Zero-point energy of ²³Na¹⁴N from local energies

The ³Σ⁻ state of ²³Na¹⁴N, not rotating and with electron spin ignored, is modelled in cm⁻¹ on the whole line by

H = −3.797 d²/dx² + V, V = 9710y² − 700y³ + 200y⁴, y = 1 − e⁻ˣ < 1.

Here x = 1.4(r − 2.241) for a bond length r in Å, and the reduced mass 8.7024 u gives the kinetic coefficient K = 3.797. V was fitted to B3LYP/def2-TZVPP energies from 1.92 to 2.89 Å (rms error 2 cm⁻¹ about its unrounded minimum) and made to keep a single well outside that range; the rounded numbers define H.

Enclose the lowest eigenvalue E₀, and test the spectroscopic formulas for ²³Na¹⁴N against it. All claims are about this model, not about experiment.

Bounds, including any figure marked "at least", are rounded outwards (lower ones down, upper ones up). Slacks and percentages come from the printed numbers.

Expanding, V = 9710(x² − 1.072x³ + 0.7121x⁴ + …). Perturbation theory then gives levels Y₀₀ + ωₑ(v + ½) − ωₑxₑ(v + ½)², with ωₑ = 2√(3.797·9710) = 384.025364, ωₑxₑ = 4.127280 and Dunham's constant Y₀₀ = 0.059227.

A Morse curve D(y − η)² has levels (2v + 1)√(KD)(1 − η) − K(v + ½)². With D = 9210 and η = 0, V minus that curve is about 500y² − 700y³ + 200y⁴, which is at least 0 (lowest at y = 0.000). So

E₀ ≥ √(3.797·9210) − 3.797/4 ≥ 186.05.

For A = d/dx + W(y), H = K A†A + U with U = V − KW² + K(1 − y)dW/dy, so E₀ ≥ min U. A linear W repeats the Morse comparison. A term wy² in W would cancel the −700y³ at w ≈ −1.82, and keeps U bounded below for |w| < √(200/3.797) = 7.26. Take

W = −0.53599 + 50.596y − 1.82y²,
U ≈ 191.0222 + 0.007215y − 3.737y² − 0.7086y³ + 187.4y⁴.

U has minima 191.0035 at y = −0.099 and 191.0036 at y = 0.101, so E₀ ≥ 191.003. That removes 99% of the Morse bound's slack. It is still 0.037 under the best upper bound below, 191.0396551. In an uncertified grid solution the discarded K⟨A†A⟩ accounts for 1.9×10⁻⁵ cm⁻¹, and the rest is the mean of U above the bound.

From above, take φ = exp(−50.05x − 50.6e⁻ˣ). Integrating by parts, 101.2⟨yⁿ⁺¹⟩ = (1.1 − n)⟨yⁿ⟩ + n⟨yⁿ⁻¹⟩, so ⟨y⟩ = 0.01087, ⟨y²⟩ = 0.009892164, ⟨y³⟩ = 0.0001268 and ⟨y⁴⟩ = 0.0002909. The kinetic energy is 3.797·50.05/2, and

E₀ ≤ ⟨H⟩ ≈ 95.01993 + 96.05291 − 0.08879 + 0.05817, at most 191.0423.

The local energy Hφ/φ ≈ 190.98 + 19.21y − 11.69y² − 700y³ + 200y⁴ has variance σ² = 3.0574. Also V ≥ 9200y², which puts E₁ above 552.1. Temple's inequality, E₀ ≥ ⟨H⟩ − σ²/(E₁ − ⟨H⟩), then lowers ⟨H⟩ by 3.0574/(552.1 − 191.0423) ≈ 0.00847, to E₀ ≥ 191.0337.

Now multiply φ by a polynomial F(y). Any positive ψ gives Barta's bound E₀ ≥ min Hψ/ψ, which is the factorization with W = −ψ′/ψ; a linear program chooses F for it. Temple's bound uses the F of lowest energy (Ritz's). Each slack is the distance below 191.0396551, relative to the anharmonic shift |E₀ − ωₑ/2| = 0.973.

degree ≤ | Barta | slack | Temple | slack | Ritz (upper) | time
0 | −301.50 | 50600% | 191.0337 | 0.61% | 191.0423 | 300 ms
2 | none better | – | 191.0342 | 0.56% | 191.0421 | 400 ms
4 | none better | – | 191.0396497 | 0.00055% | 191.0396565 | 600 ms
6 | none better | – | 191.0396549 | 2.1×10⁻⁵% | 191.0396551 | 1.1 s
8 | none better | – | 191.0396550 | 1.0×10⁻⁵% | 191.0396551 | 1.9 s

As x → ∞ (y → 1) the local energy tends to V(1) − Kp² = 9210 − 3.797·50.05² = −301.4944925 for every F that is positive at y = 1, because φ decays faster than the true state. No Barta bound of this form can pass that value.

No Barta bound in the table passes Temple's for φ alone. For ²³Na¹⁴N the best enclosure is 191.0396550 ≤ E₀ ≤ 191.0396551 cm⁻¹. Hence ωₑ/2 = 192.013 is too high by at least 0.97, ωₑ/2 − ωₑxₑ/4 = 190.9809 is too low by at least 0.058 and ωₑ/2 − ωₑxₑ/4 + Y₀₀ = 191.040089 is too high by at least 0.00043.

Gaps and ratios use the printed bounds unless stated. Intermediate decimals and uncertified values are each rounded from full precision. The final lower bound is the table's at degree 8, and the worked certificates are lower rungs.